Two-sided Dirac bounds for an inner electron in a screened Ag atom

In the continuum in three dimensions (ħ = c = 1, unit mass), the radial Dirac equations are G′ + κG/r = (1 + E − V)F and F′ − κF/r = (1 − E + V)G, with V = −0.343/(r(1 + 0.018r)²). This is a rounded one-electron model for Z = 47, with mc² taken as 511 keV. The less singular solution is taken at r = 0. Bound the lowest level above −1 for κ = −3 (3d5/2) and κ = 2 (3d3/2). Errors are relative to the binding energy 1 − E.

Bounds are rounded outwards (lower ones down, upper ones up). Errors come from the printed numbers.

Eliminating F shows that Q = ∫[(G′ + κG/r)²/(1 + E − V) + (1 − E + V)G²] dr vanishes on an eigenfunction. Its denominator is positive for E > −1, as V ≤ 0. Completing the square with any guess y(r) for −F/G gives Q ≥ ∫(1 + y²)(L − E)G² dr, where L = V + (1 − y² + y′ − 2κy/r)/(1 + y²). So E ≥ inf L. Since Q falls as E rises, any G with Q < 0 at a trial energy under 1 puts a level below it (Talman's minimax). Averages are taken in G². From a simple start, and with coefficients from convex optimization, each step adds the term that does best and can be rounded and proved in interval arithmetic, with near ties going to the shorter formula. A few of the others, picked by rank, are compared with it, using unrounded and uncertified optima. The tables give L at a few radii, the lower bound's error, and the time to round and prove it. Errors are measured from the middle of a validated node count's interval.

Take κ = −3 (3d5/2). As V ≥ −0.343/r, E ≥ √(1 − (0.343/3)²) ≥ 0.99344 (1650%).
1. With y = 0.05766 − 0.046154r/(50 + r), y′ + 6y/r = 0.34596/r − 0.092308(175 + 3r)/(50 + r)² and L ≥ 0.99962485, tightest at r ≈ 24 and 64.
2. Adding r/(10000 + r²) removes 82% of the error. That gain would be 64% as large with r e^(−0.01r) and 3.6% with 1/(20 + r). With y = 0.057526 − 0.04497r/(50 + r) − 0.1135r/(10000 + r²), y′ + 6y/r = 0.345156/r − 0.08994(175 + 3r)/(50 + r)² − 0.5675(14000 + r²)/(10000 + r²)² and L ≥ 0.9996255, tightest at r ≈ 25 and 55.
3. Adding r/(400 + r²) removes 70% of the error. That gain would be 81% as large with r e^(−0.2r) and 14% with r/(100 + r). With y = 0.05741 − 0.04486r/(50 + r) − 0.1104r/(10000 + r²) + 0.00266r/(400 + r²), y′ + 6y/r = 0.34446/r − 0.08972(175 + 3r)/(50 + r)² − 0.552(14000 + r²)/(10000 + r²)² + 0.0133(560 + r²)/(400 + r²)² and L ≥ 0.999625602, tightest at r ≈ 16, 51 and 120.
4. Adding r e^(−0.01r) removes 67% of the error. That gain would be 95% as large with r/√(2500 + r²) and 91% with r/√(400 + r²). With y = 0.057395 − 0.044823r/(50 + r) − 0.08r/(10000 + r²) + 0.003522r/(400 + r²) − 0.000004619r e^(−0.01r), y′ + 6y/r = 0.34437/r − 0.089646(175 + 3r)/(50 + r)² − 0.4(14000 + r²)/(10000 + r²)² + 0.01761(560 + r²)/(400 + r²)² + 0.00000004619(r − 700)e^(−0.01r) and L ≥ 0.999625631, tightest at r ≈ 27, 55 and 110.
A node count gives 0.9996256453 < E < 0.9996256454.
step | L(10) | L(29) | L(49) | L(78) | L(100) | error | time
1 | 0.9996517 | 0.99962503 | 0.99962515 | 0.99962520 | 0.99962711 | 0.21% | 90 ms
2 | 0.9996376 | 0.99962554 | 0.99962552 | 0.99962556 | 0.99962555 | 0.039% | 0.2 s
3 | 0.999626204 | 0.999625677 | 0.999625605 | 0.999625668 | 0.999625636 | 0.012% | 0.3 s
4 | 0.999625634 | 0.999625634 | 0.999625635 | 0.999625651 | 0.999625641 | 0.0038% | 0.4 s
G = r³ e^(−0.071r) has ⟨V⟩ ≈ −0.00285377 and ⟨0.071²/(1.999664 − V)⟩ ≈ 0.00251733, whose sum is below −0.000336, so E ≤ 0.999664 (10%). G = r^2.31 e^(−0.0543r) has ⟨V⟩ ≈ −0.002885715 and ⟨(0.69/r + 0.0543)²/(1.9996329 − V)⟩ ≈ 0.002518598, whose sum is below −0.0003671, so E ≤ 0.9996329 (1.9%). The Schrödinger equation gives about 0.99962972, rest mass included, which only the node count excludes.

Take κ = 2 (3d3/2).
1. With y = −0.25 + 0.2566r/√(400 + r²), y′ − 4y/r = 1/r − 1.0264(300 + r²)/(400 + r²)^(3/2) and L ≥ 0.999418, tightest at r ≈ 16 and 51.
2. Adding r/√(4 + r²) removes 50% of the error. That gain would be 98% as large with r/(4 + r²). With y = −3.1 + 0.226r/√(400 + r²) + 2.8776r/√(4 + r²), y′ − 4y/r = 12.4/r − 0.904(300 + r²)/(400 + r²)^(3/2) − 11.5104(3 + r²)/(4 + r²)^(3/2) and L ≥ 0.999516, tightest at r ≈ 15 and 48.
3. Adding r/(4 + r²) removes 75% of the error. That gain would be 87% as large with 1/(2 + r). With y = −2.57 + 0.11r/√(400 + r²) + 2.4742r/√(4 + r²) − 0.965r/(4 + r²), y′ − 4y/r = 10.28/r − 0.44(300 + r²)/(400 + r²)^(3/2) − 9.8968(3 + r²)/(4 + r²)^(3/2) + 0.965(12 + 5r²)/(4 + r²)² and L ≥ 0.999591, tightest at r ≈ 46.
A node count gives 0.99961597 < E < 0.99961598.
step | L(10) | L(29) | L(48) | L(77) | L(100) | error | time
1 | 1.001583 | 0.999576 | 0.999423 | 0.999501 | 0.999589 | 52% | 0.1 s
2 | 1.001559 | 0.999649 | 0.999516 | 0.999620 | 0.999710 | 26% | 0.2 s
3 | 1.001005 | 0.999614 | 0.999592 | 0.999614 | 0.999626 | 6.5% | 0.4 s
G = r³ e^(−0.072r) has ⟨V⟩ ≈ −0.00292502 and ⟨(5/r − 0.072)²/(1.999656 − V)⟩ ≈ 0.00258073, whose sum is below −0.000344, so E ≤ 0.999656 (10%). G = r^2.29 e^(−0.0545r) has ⟨V⟩ ≈ −0.002951005 and ⟨(4.29/r − 0.0545)²/(1.999623 − V)⟩ ≈ 0.002573936, whose sum is below −0.000377, so E ≤ 0.999623 (1.8%).

Without the node counts, the best bounds above put E(2) − E(−3) between −0.022 and −0.001 keV, which fixes the sign of this spin–orbit splitting.